Casimir bounds for Mn₈ as a singly bridged double cubane

Sites 1, 2, 3, 6, 7, 8 are Mn³⁺ (s = 2); sites 4, 5 are Mn²⁺ (s = 5/2). H = Σ J Sᵢ·Sⱼ over 13 bonds (model values, cm⁻¹):
J = 12 on 1–2, 1–3, 2–3, 6–7, 6–8, 7–8
J = 4 on 4–5
J = −2 on 1–4, 2–4, 3–4, 5–6, 5–7, 5–8
Bound E₀, the lowest of its 562,500 energies, by splitting H into solvable pieces.

Bounds are rounded outwards (lower ones down, upper ones up). Gaps come from the printed bounds.

If H is a sum of pieces, E₀ is at least the sum of their lowest eigenvalues. S(A) sums the spins on the sites A, so S(A)² = Σ s(s+1) + 2Σ Sᵢ·Sⱼ. Two such spins of sizes a and b, coupled to c (written a ⊗ b → c), have S(A)·S(B) = [c(c+1) − a(a+1) − b(b+1)]/2. Images are under the 72 symmetries generated by (2 3), (7 8), (6 7), (1 2) and (1 6)(2 7)(3 8)(4 5).

Minimizing each bond, E₀ ≥ −6×12×2×(2 + 1) − 6×2×2×(5/2) − 4×(5/2)×(5/2 + 1) = −527. That would need S₁·S(2,3) = −2×6 = −12, below its minimum −10.

A star is a site with some of its neighbours. A linear program shares the couplings among stars:
  6 S₁·S(2,3) ≥ −6×2×(4 + 1) = −60; likewise S₂·S(1,3), S₃·S(1,2), S₆·S(7,8), S₇·S(6,8) and S₈·S(6,7)
  −2 S₁·S₄ ≥ −2×2×(5/2) = −10; likewise S₂·S₄, S₃·S₄, S₅·S₆, S₅·S₇ and S₅·S₈
  4 S₄·S₅ ≥ −4×(5/2)×(5/2 + 1) = −35
Pairs in several pieces get their full J: 2×6 = 12 on 1–2 (and pairs equivalent by symmetry). So E₀ ≥ −6×60 − 6×10 − 35 = −455. No weights do better: ⟨Sᵢ·Sⱼ⟩ = −5 on 1–2, 1–3, 2–3, 6–7, 6–8, 7–8; 5 on 1–4, 2–4, 3–4, 5–6, 5–7, 5–8; −8.75 on 4–5 obeys all such inequalities at this energy. But it makes S(1,2,3)² = 18 + 2×(−3×5) = −12, below its minimum 0.

Adding triangles and tetrahedra:
  6 S(1,2,3)² ≥ 0; likewise S(6,7,8)²
  −2 S₁·S₄ ≥ −2×2×(5/2) = −10; likewise S₂·S₄, S₃·S₄, S₅·S₆, S₅·S₇ and S₅·S₈
  4 S₄·S₅ ≥ −4×(5/2)×(5/2 + 1) = −35
Subtract the squares' s(s+1) terms, 36×6 = 216. So E₀ ≥ −6×10 − 35 − 216 = −311. Bicliques such as S(1,2)·S(3,4) gain nothing.

S(A)², S(B)² and S(A)·S(B) commute, so mixed pieces are solvable too, bonded or not:
  −2 S₄·S(1,2,3) + 6 S(1,2,3)² is least at 5/2 ⊗ 0 → 5/2: −2×0 + 6×0 = 0 [2 images]
  4 S₄·S₅ ≥ −4×(5/2)×(5/2 + 1) = −35
Subtract the squares' s(s+1) terms, 36×6 = 216. So E₀ ≥ −35 − 216 = −251.

Any state's mean energy bounds E₀ from above. A collinear state with 2, 3, 4, 6 down frustrates 1–4, 2–3, 5–6, 7–8 and gives −4×48 − 25 − 4×10 + 2×10 + 2×48 = −141. In a coupled state Sᵢ acts as gᵢS(A) (projection theorem), with g = 1 at first. Joining A to B adds the energy K times the product S(A)·S(B), where K = Σ J gᵢgⱼ over the bonds between them:
  S₄ with S₅, 5/2 ⊗ 5/2 → 0: product (0 − 8.75 − 8.75)/2 = −8.75, K = 4, energy −35.
  S₆ with S₇, 2 ⊗ 2 → 2: product (6 − 6 − 6)/2 = −3, K = 12, energy −36; g scales by 1/2 and 1/2.
  S(6,7) with S₈, 2 ⊗ 2 → 0: product (0 − 6 − 6)/2 = −6, K = 2×12×(1/2) = 12, energy −72.
  S₂ with S₃, 2 ⊗ 2 → 2: product (6 − 6 − 6)/2 = −3, K = 12, energy −36; g scales by 1/2 and 1/2.
  S₁ with S(2,3), 2 ⊗ 2 → 0: product (0 − 6 − 6)/2 = −6, K = 2×12×(1/2) = 12, energy −72.
So E₀ ≤ −35 − 2×36 − 2×72 = −251, with S = 0.

method | certified E₀ | relative gap to −251.00
13 bonds | ≥ −527.00 | 110%
+ 46 stars | ≥ −455.00 | 81%
+ 10 triangles and tetrahedra | ≥ −311.00 | 24%
+ 6 bicliques | ≥ −311.00 | 24%
3 pieces as above | ≥ −251.00 | 0
SDP, ⟨O†O⟩ ≥ 0 for O linear in the spins (5 moments, <0.1 s) | ≥ −253.92 | 1.2%
SDP, O quadratic (37 moments, 0.1 s) | ≥ −251.001 | <0.001%
collinear | ≤ −141.00 | 44%
coupled | ≤ −251.00 | 0

The bounds meet: E₀ = −251 cm⁻¹ exactly, and the coupled state minimizes every piece of the last split at once.